Ground state of 4 logarithmic charges on the interval (−1, 1) beside 3 fixed charges

4 classical unit charges move on the interval (−1, 1), with the pair energy −ln|x − x′|. Each also has the energy U(x) = −ln|x + 1| − 2 ln|x| − 2 ln|x − 1|, from a charge 1 fixed at −1, a charge 2 fixed at 0 and a charge 2 fixed at 1. Find the lowest energy E₀, and how many charges lie on each side of 0.

Bounds, including the cost of any other n, are rounded outwards (lower ones down, upper ones up). Gaps come from the printed bounds.

With the order fixed, and the number n of charges left of 0, every term is convex, so the energy lies above its tangent plane and a stationary point is that sector's minimum. Following Stieltjes, let y = Π(x − x_i). The force on x_i from the other mobile charges is y″/(2y′), and must equal U′ = −1/(x + 1) − 2/x − 2/(x − 1). So (x³ − x)y″ + (10x² + 2x − 4)y′ vanishes at all 4 zeros of y, and is a multiple of y. The leading power fixes the factor as 52x + λ, with λ still free.

Moving 52xy to the left leaves a tridiagonal eigenvalue problem for λ:
1 ↦ −52x
x ↦ −42x² + 2x − 4
x² ↦ −30x³ + 4x² − 10x
x³ ↦ −16x⁴ + 6x³ − 18x²
x⁴ ↦ 8x⁴ − 28x³
The leading minors of λ minus this matrix, by the three-term recursion, are
λ
λ² − 2λ − 208
λ³ − 6λ² − 620λ + 832
λ⁴ − 12λ³ − 1124λ² + 5632λ + 107328
λ⁵ − 20λ⁴ − 1476λ³ + 17312λ² + 340032λ − 1231360

The last has 5 real roots. Each gives a y with a different n, as isolating its zeros in interval arithmetic shows, so every sector is covered. Σx and E use the unrounded zeros.
λ | Σx | zeros | n | E, at least
−31.782 | −2.486 | −0.925, −0.759, −0.529, −0.273 | 4 | 12.5947
−13.755 | −1.36 | −0.907, −0.702, −0.413, 0.662 | 3 | 8.9284
3.24 | −0.298 | −0.881, −0.608, 0.444, 0.747 | 2 | 8.673759
21.105 | 0.819 | −0.826, 0.291, 0.558, 0.797 | 1 | 11.7541
41.192 | 2.075 | 0.197, 0.411, 0.634, 0.833 | 0 | 18.5703
Each sector attains its E, so 8.673759 ≤ E₀ ≤ 8.673760, with n = 2. Any other n costs at least 0.25 more. For n = 2, y ≈ x⁴ + 0.2975x³ − 0.9060x² − 0.1439x + 0.1777.

Cluster bounds, for comparison. Averaging over all subsets of m charges, E is 12/(m(m − 1)) times the mean energy of a subset in the weaker field tU, with t = (m − 1)/3. The same equation gives a subset's minimum. The last column is the gap per pair, relative to the unit coupling.
m | t | best positions | minimum | factor | lower bound | gap
2 | 1/3 | −0.821, 0.65 | 0.73956 | 6 | 4.437 | 71%
3 | 2/3 | −0.883, −0.529, 0.659 | 3.62344 | 2 | 7.246 | 24%